One biased qubit and two modes with anisotropic and rotating-wave coupling

With Pauli matrices X, Y, Z and untruncated oscillators a and b, in units of a's quantum,
H = 0.25X + 1.5Z + a†a + 1.5b†b + [(0.8X − 0.4iY)a† + h.c.] + [(0.6X − 0.6iY)b† + h.c.].
Bound the ground energy E from below, by sums of squares and by constraints on the ground state's moments.

Bounds are rounded outwards (lower ones down, upper ones up). Gaps and percentages come from the printed numbers, unless stated otherwise.

H is real. A Ritz state with up to 8 quanta gives E ≤ −1.69228879, which is S ≈ 0.172 below the uncoupled level at −1.5207. Dropping the squares A†A with A = 0.8X − 0.4iY + a and 1.5A†A with A = 0.4X − 0.4iY + b leaves −1.28 + 0.25X + 0.38Z, so E ≥ −1.7349, a gap of 0.25 S.

Any other squares A†A may be dropped too, if what remains acts on the qubit alone. Letting A combine a, a†, b, b† and qubit operators of the same symmetry gives −1.6986, closing 85% of that gap. Further terms in A, the best pair first, with the runners-up in brackets:
Za and Za†: −1.6946, 95% closed (in their place, the pair with Zb would reach about −1.6949 and that with iYa −1.6950).
iYa and iYa†: −1.69327, 98% closed (in their place, the pair with Xa would reach about −1.69435 and that with iYb −1.69437).
Zb and Zb†: −1.69305, 98% closed (in their place, the pair with Xa would reach about −1.69310 and that with iYb −1.69318).
iYb and iYb†: −1.69269, 99% closed (in their place, the pair with Xa would reach about −1.69293 and that with Xb −1.69296).

Pruned and rounded, such a certificate is H = R + Σ Qᵢⱼvᵢ†vⱼ, with Q positive semidefinite and given by its lower triangle:
v = (X, iY, Z, a, a†, b, b†),
Q = [0.981; −0.75, 0.624; −0.091, 0.125, 0.084; 0.748, −0.455, 0.021, 0.991; 0.052, −0.055, −0.021, 0, 0.009; 0.658, −0.555, −0.01, 0.003, 0.059, 1.494; −0.058, 0.045, 0.01, −0.059, −0.003, 0, 0.006].
Expanding reproduces H's terms with oscillators, here up to adjoints:
Xa: 0.748 + 0.052 = 0.8
iYa: 0.455 − 0.055 = 0.4
Xb: 0.658 − 0.058 = 0.6
iYb: 0.555 + 0.045 = 0.6
a†a: 0.991 + 0.009 = 1
b†b: 1.494 + 0.006 = 1.5
Za: 0.021 − 0.021 = 0
Zb: −0.01 + 0.01 = 0
ab: −0.059 + 0.059 = 0
b†a: 0.003 − 0.003 = 0
What remains is R = −1.704, so E ≥ −1.704. This short version closes 73% of the first gap.

Allowing every A that is linear in the oscillators is the same as minimizing ⟨H⟩ over moments of degree 2 with all ⟨A†A⟩ ≥ 0, and gives −1.69268. An eigenstate also has ⟨[H, O]⟩ = 0, which that optimum violates. Of the most violated cases, these four gain most, with shares from unrounded bounds:
[H, Za] = 0.4X − 0.8iY − 0.5iYa − Za − 0.8(Xa² − Xa†a) − 1.6i(Ya² + Ya†a) − 1.2(Xab − Xb†a) − 1.2i(Yab + Yb†a) has the mean 0.0047. Imposed alone, it closes 1.8% of what is left.
[H, iYa] = −0.4 − 0.8Z + 3Xa − iYa − 0.5Za − 1.6(Za² + Za†a) − 1.2(Zab + Zb†a) has the mean 0.0057. Imposed alone, it closes under 1% of what is left.
[H, Xa] = −0.8 − 0.4Z − Xa + 3iYa + 0.8(Za² − Za†a) + 1.2(Zab − Zb†a) has the mean −0.0020. Imposed alone, it closes under 1% of what is left.
[H, iYb] = −0.6 − 0.6Z + 3Xb − 1.5iYb − 0.5Zb − 1.6(Zab + Za†b) − 1.2(Zb² + Zb†b) has the mean 0.0031. Imposed alone, it closes under 1% of what is left.
A ground state has ⟨O†[H, O]⟩ ≥ 0 as well, since O cannot lower its energy. The cases that limit the fourth moments are
O = a²: ⟨1.6Xa†²a − 0.8iYa†²a + 2a†²a²⟩ ≤ 0.
O = ab: ⟨0.6Xa†b†a − 0.6iYa†b†a + 0.8Xa†b†b − 0.4iYa†b†b + 2.5a†b†ab⟩ ≤ 0.
O = b²: ⟨1.2Xb†²b − 1.2iYb†²b + 3b†²b²⟩ ≤ 0.

In the table O runs over the products whose commutator fits the degree, and ⟨Oᵢ†[H, Oⱼ]⟩ is a positive matrix.
constraints | moments | lower bound | gap/S | time
degree 2: squares | 32 | −1.69268 | 0.0023 | 10 ms
and [H, O] | 32 | −1.69251 | 0.0013 | 10 ms
and O†[H, O] | 32 | −1.69251 | 0.0013 | 20 ms
degree 4: squares alone | 145 | −1.69268 | 0.0023 | 70 ms
and O†[H, O] for O = a², ab, b² | 145 | −1.692302 | 7.7e-5 | 70 ms
and [H, O] | 145 | −1.6922928 | 2.3e-5 | 80 ms
and O†[H, O] | 145 | −1.69228882 | 1.7e-7 | 0.2 s
Squares of degree 4 alone gain nothing, as their quartic terms cannot cancel. The solver's residuals are bounded with the ground state's ‖aᵏψ‖ ≤ 1.2ᵏ and ‖bᵏψ‖ ≤ 0.8ᵏ, which follow from taking those powers for O. Maximizing ⟨H⟩ under the last row's constraints gives E ≤ −1.6922881 with no trial state.

With ⟨H⟩ held below the Ritz bound, the sixth row encloses these moments of the equal mixture of ground states:
moment | first row's optimum (uncertified) | proved
⟨X⟩ | −0.666 | [−0.6674, −0.6670]
⟨Z⟩ | −0.730 | [−0.7308, −0.7305]
⟨Xa⟩ | −0.409 | [−0.4073, −0.4071]
⟨iYa⟩ | 0.057 | [0.0558, 0.0561]
⟨Xb⟩ | −0.159 | [−0.1596, −0.1594]
⟨iYb⟩ | −0.031 | [−0.0303, −0.0301]
⟨a²⟩ | 0.350 | [0.3481, 0.3482]
⟨a†a⟩ | 0.296 | [0.2954, 0.2956]
⟨b†b⟩ | 0.073 | [0.0729, 0.0730]